An electron in a disc with a magnetic field and a flux line: Temple and Lehmann bounds

In effective atomic units, H = ½(−i∇ + A)² acts in the 2D continuum region r < 8, with ψ = 0 at r = 8. The vector potential A_φ = 0.025r + (1/3)/r describes a uniform field B = 0.05 and a line of 1/3 flux quanta at the centre. States go as e^(imφ). The wave function is regular at r = 0. Enclose E, the second level with m = −1. Levels are counted within that sector.

Bounds, including intermediate ones, are rounded outwards (lower ones down, upper ones up). Gaps and percentages come from the printed numbers.

If E < ρ ≤ E₃, the third level, then (H − E)(H − ρ) ≥ 0. That gives Temple's E ≥ ⟨H⟩ − variance/(ρ − ⟨H⟩) whenever ⟨H⟩ < ρ. Here ½(m/r + A_φ)² = (2/9)/r² − 1/60 + 0.0003125r², so the kinetic energy has angular momentum 2/3. Since −1/60 + 0.0003125r² ≥ −1/60, and the third level without it is at least 0.7315, E₃ ≥ 0.7148. Rounding down, take ρ = 0.71.

Put r = 8x and write the radial function as r^(2/3) f(x). On 0 < x < 1,
  Hf = [−75x f″ − 175f′ − (160x − 192x³)f]/(9600x).
The measure is x^(7/3) dx, and f needs f(1) = 0. The first three basis functions are
  f₁ = 1 − x²,  Hf₁ = 17/480 + (11/300)x² − (1/50)x⁴
  f₂ = x² − x⁴,  Hf₂ = −5/96 + (3/20)x² + (11/300)x⁴ − (1/50)x⁶
  f₃ = x⁴ − x⁶,  Hf₃ = −(1/6)x² + (157/480)x⁴ + (11/300)x⁶ − (1/50)x⁸
i, j | ⟨fᵢ, fⱼ⟩ | ⟨fᵢ, Hfⱼ⟩ | ⟨Hfᵢ, Hfⱼ⟩
1, 1 | 27/440 | 5199/985600 | 3677351/5026560000
1, 2 | 27/1232 | 41961/16755200 | ≈8.01078630e-4
2, 2 | 27/2618 | 10587/4928000 | ≈0.00133855143
1, 3 | 27/2618 | 1803/1232000 | ≈8.15818184e-4
2, 3 | 27/4760 | 45447/28336000 | ≈0.00153496704
3, 3 | 27/7820 | 1578063/1138592000 | ≈0.00193707389

The 2×2 secular equation ε² − 0.501185ε + 0.0331703 ≈ 0 has roots 0.078470 and 0.42272 (rounded up), so E ≤ 0.42272. Lehmann's vector, which maximizes the Temple bound, is near
  f = 3f₁ − f₂ = 3 − 4x² + x⁴,
  Hf = 19/120 − (1/25)x² − (29/300)x⁴ + (1/50)x⁶,
with ⟨H⟩ = 60383/752400 ≈ 0.08025 and variance 7.882e-4. Subtracting 7.882e-4/0.6298 ≈ 0.00125 gives E ≥ 0.07900.
The 3×3 secular equation ε³ − 1.59865ε² + 0.510791ε − 0.0306790 ≈ 0 has roots 0.078319, 0.32874 and 1.1916 (rounded up), so E ≤ 0.32874. Lehmann's vector is near
  f = 6f₁ − 25f₂ + 15f₃ = 6 − 31x² + 40x⁴ − 15x⁶,
  Hf = 727/480 − (603/100)x² + (9287/2400)x⁴ + (21/20)x⁶ − (3/10)x⁸,
with ⟨H⟩ ≈ 0.33466 and variance 0.005756. Subtracting 0.005756/0.3753 ≈ 0.01534 gives E ≥ 0.3193.

More polynomials close the gap, which is given relative to Δ = E₃ − E ≈ 0.398:
functions | Ritz upper | Temple with Ritz's vector | Lehmann lower | gap/Δ | seconds
2 | 0.43 | −0.18 | 0.07 | 0.90 | 0.003
3 | 0.3288 | 0.2782 | 0.3193 | 0.024 | 0.003
4 | 0.32316 | 0.32020 | 0.32292 | 6.0e-4 | 0.004
5 | 0.3230006 | 0.3229373 | 0.3229946 | 1.5e-5 | 0.006
7 | 0.32299870710 | 0.32299870373 | 0.32299870646 | 1.6e-9 | 0.01

The lower bound that each floor gives, with three functions (the last is min Hψ/ψ for a polynomial with two nodes):
floor | ρ | Lehmann
potential's minimum | 0.7148 | 0.31953
local energy | 0.721 | 0.31978
At ρ = 0.71, raising the lower bound from 0.3193 to 0.32299870646 closes 39% of the 3-function gap.

Local-energy bounds on the lowest level at five values of m:
m | lower | upper
1 | 0.18332 | 0.18333
0 | 0.07935 | 0.07936
−1 | 0.07831 | 0.07832
−2 | 0.13929 | 0.13930
−3 | 0.22071 | 0.22072
So E lies above the lowest levels of m = 1, 0, −1, −2 and −3.